Confining the equilibrium size of ³B₁u in two electrons on four charges 1/2 (60° rhombus)

Two electrons move in the continuum around fixed point charges: X(1), X(2), X(3) and X(4) go round a rhombus of side R, whose angle at X(1) is 60°. In atomic units Ĥ = h₁ + h₂ + 1/r₁₂ + C/R, with h = −∇²/2 − (1/2)/r_X(1) − (1/2)/r_X(2) − (1/2)/r_X(3) − (1/2)/r_X(4). Here C/R is the centres' exact repulsion, so C is 5·(1/4)/1 + (1/4)/1.732 ≈ 1.394. The point group is D2h, with X(1) at (0.87, 0, 0)R, X(2) at (0, 0.50, 0)R, X(3) at (−0.87, 0, 0)R and X(4) at (0, −0.50, 0)R. E(R) is the lowest level in ³B₁u (transforming like z). Where is its minimum, with the shape held fixed?

Bounds are rounded outwards (lower ones down, upper ones up), C is rounded down in the bound for small R, and each chord's constant term comes from its rounded slope. Gaps and percentages come from the printed numbers, and the gaps are rounded up.

At each size, h is replaced by certified lower bounds on its levels, and 1/r₁₂ by the smaller (Q r₁₂ Q)⁻¹ on a set Q of orbital pairs. That is Bazley's lower bound on E, and it also gives a ρ below the next level. A normalized ψ of K correlated Gaussians gives the upper bound λ, with residual r = (Ĥ − λ)ψ. For a shift c that makes Ĥ + c positive, (Ĥ − E)(Ĥ − ρ)/(Ĥ + c) ≥ 0. This weighted form of Temple's inequality puts E within the gap μ(ρ + c)/(ρ − λ) of λ, for a certified μ ≥ ⟨r|(Ĥ + c)⁻¹|r⟩, rounded up far enough to cover the rounding of λ. An uncertified scan with a small basis locates the well and guides the choice of sizes. At R = 2.9, where ρ = −0.300 and c = 1.49:

K | λ | weighted gap
8 | −0.3286 | 0.00253·1.19/0.0286 ≤ 0.1053
16 | −0.3296 | 0.000454·1.19/0.0296 ≤ 0.0183
32 | −0.32983 | 8.03×10⁻⁵·1.19/0.02983 ≤ 0.00321
64 | −0.329862 | 1.73×10⁻⁵·1.19/0.029862 ≤ 0.000690
128 | −0.329865 | 9.53×10⁻⁶·1.19/0.029865 ≤ 0.000380

The well's lowest upper bound is U = −0.329865, at R = 2.9. Other sizes, each with its own c, can do with fewer Gaussians where they lie well above that:

R | Bazley | ρ | K | λ | weighted gap | best lower bound L | seconds
1.2 | −0.1202 | −0.082 | 8 | −0.1166 | 0.00390·2.397/0.0346 ≤ 0.2702 | −0.1202 | 17
2.2 | −0.3172 | −0.282 | 16 | −0.3154 | 0.000491·1.435/0.0334 ≤ 0.0211 | −0.3172 | 18
2.71 | −0.3305 | −0.298 | 128 | −0.329137 | 2.74×10⁻⁶·1.238/0.031137 ≤ 0.000109 | −0.329246 | 87
2.9 | −0.3312 | −0.300 | 128 | −0.329865 | 9.53×10⁻⁶·1.19/0.029865 ≤ 0.000380 | −0.330245 | 72
3.1 | −0.3304 | −0.300 | 128 | −0.329163 | 3.11×10⁻⁶·1.141/0.029163 ≤ 0.000122 | −0.329285 | 75
3.8 | −0.3212 | −0.314 | 32 | −0.3199 | 9.12×10⁻⁵·0.84/0.0059 ≤ 0.0130 | −0.3212 | 22
6 | −0.2786 | −0.278 | 8 | −0.2760 | no bound | −0.2786 | 17
8 | −0.2645 | −0.265 | 32 | −0.246 | no bound | −0.2645 | 16
17 | −0.2382 | −0.239 | 32 | −0.193 | no bound | −0.2382 | 46

Scaling lengths by R turns R²Ĥ into a kinetic energy plus R times a fixed potential, so R²E is concave and lies above its chords. Between sizes a and b, R²(E − U) is therefore at least its own chord less |U|(R − a)(b − R). Give each size with L > U the reach w = R√((L − U)/|U|), rounded down. By Cauchy–Schwarz, E stays above U between two sizes whose reaches add up to more than the step between them:

R | L − U | w | w + next w, against the step
1.2 | 0.209665 | 0.956 | 1.387 > 1
2.2 | 0.012665 | 0.431 | 0.548 > 0.51
2.71 | 0.000619 | 0.117 | —
2.9 | −0.000380 | no reach | —
3.1 | 0.000580 | 0.129 | 0.744 > 0.7
3.8 | 0.008665 | 0.615 | 2.975 > 2.2
6 | 0.051265 | 2.36 | 5.92 > 2
8 | 0.065365 | 3.56 | 12.52 > 9
17 | 0.091665 | 8.96 | —

For small R, uniting the centres and dropping the electrons' repulsion (1s 2s, charge 2) gives E ≥ −2.5 + 1.3943/R, which is at least −0.18 up to R = 0.6. Its reach there is 0.404, and 1.36 > 0.6 joins it to R = 1.2. Over R ≤ 17, then, E is lowest between R = 2.71 and 3.1 (±6.7%), which proves a local minimum. The chords there, rounded down to R²E ≥ 2.707377 − 1.891289R and 2.835131 − 1.935342R, keep E above −0.33030 and −0.33029, so that minimum is in [−0.33030, −0.329865]. Reaching R = 17 from there costs at least 0.091665. The minimum is between 0.079865 and 0.08030 below separated centres with one 1s electron on a charge 1/2 and one 1s electron on another charge 1/2 (−1/8 − 1/8 = −0.25), a depth known to ±0.27%. Other ways of breaking up, or of changing shape, may lie lower. Bazley's bounds alone first exceed U at R = 2.2 and 3.8, going outwards.